Temple and Schur bounds for Fe₄ as a square with coupled diagonals

All 4 sites are Fe³⁺ (s = 5/2). H = Σ J Sᵢ·Sⱼ over 6 bonds (model values, cm⁻¹):
J = 70 on 1–4
J = 60 on 1–2, 2–3, 3–4
J = 50 on 1–3, 2–4
Bound E(S), the lowest energy of total spin S, and find the ground state's spin.

Bounds are rounded outwards (lower ones down, upper ones up), and the squared elements w and the terms of Schur's sum are rounded up. Errors and differences come from the printed numbers.

With S(…) summing spins, H is H₀ = 50 S₁·S₃ + 50 S₂·S₄ + 60 S(1,3)·S(2,4) plus V = 10 S₁·S₄. If S(1,3) and S(2,4) have spins a and b, H₀ has Kambe's levels ε = −5 a(a+1) − 5 b(b+1) + 30 S(S+1) − 875. Also 10 S₁·S₄ ≥ −10×(5/2)×(5/2 + 1) = −87.5.

By Weyl, a sector's nth level is at least its nth ε − 87.5; ρ is this bound for n = 2. Its first Kambe state has ⟨H⟩ = η ≥ E, where each bond of V adds J × projection factors × the dot product of the groups it joins. V's squared elements w to other states follow from 6j symbols, and only nonzero ones are listed. Temple gives E ≥ η − Σw/(ρ − η) if η < ρ. The Schur complement gives E ≥ L if L < ρ and Σ w/(ε − 87.5 − L) ≤ η − L.

S = 0, 6 multiplets: (a, b) = (5, 5) at ε = −1175, (4, 4) at −1075, (3, 3) at −995, (2, 2) at −935, …
  η = −1175 + 10×(1/2)×(1/2)×(−30) = −1250, and ρ = −1162.5.
  To (4, 4) at −1075: w = 10²×275/144 < 191
  Temple: E ≥ −1250 − 191/87.5 ≥ −1252.19.
  Schur: L = −1252.14 works, as 191/89.64 ≤ 2.131 ≤ 2.14.

S = 1, 15 multiplets: (a, b) = (5, 5) at ε = −1115, (4, 5) at −1065, (5, 4) at −1065, (4, 4) at −1015, …
  η = −1115 + 10×(1/2)×(1/2)×(−29) = −1187.5, and ρ = −1152.5.
  To (4, 5) at −1065: w = 10²×3/8 = 37.5
  To (5, 4) at −1065: w = 10²×3/8 = 37.5
  To (4, 4) at −1015: w = 10²×11/6 < 183.4
  Temple: E ≥ −1187.5 − 258.4/35 ≥ −1194.89.
  Schur: L = −1191.49 works, as 37.5/38.99 + 37.5/38.99 + 183.4/88.99 ≤ 0.962 + 0.962 + 2.061 = 3.985 ≤ 3.99.

Diagonalization certifies −1251.54394 ≤ E(0) ≤ −1251.54393. Errors from that upper end, relative to η − E ≈ −1250 + 1251.54393 = 1.54393, with Schur and Ritz keeping the lowest Kambe states exactly:
  Weyl: ≥ −1262.5 (710%)
  Temple: ≥ −1252.19 (42%)
  1 state: ≥ −1252.14 (39%), ≤ −1250 (100%)
  2 states: ≥ −1251.556 (0.78%), ≤ −1251.509 (2.3%)
  3 states: ≥ −1251.54413 (0.013%), ≤ −1251.54332 (0.040%)
Second-order perturbation theory, −1250 − 191/100 ≈ −1251.91, is too low by 24% of η − E.

For other spins Weyl gives E(2) ≥ −1082.5 from (5, 5), E(3) ≥ −902.5 from (5, 5), E(4) ≥ −662.5 from (5, 5), and no less for the rest. So S = 0 is lowest, by between −1191.49 + 1251.54393 = 60.05393 and −1187.5 + 1251.54394 = 64.04394 cm⁻¹.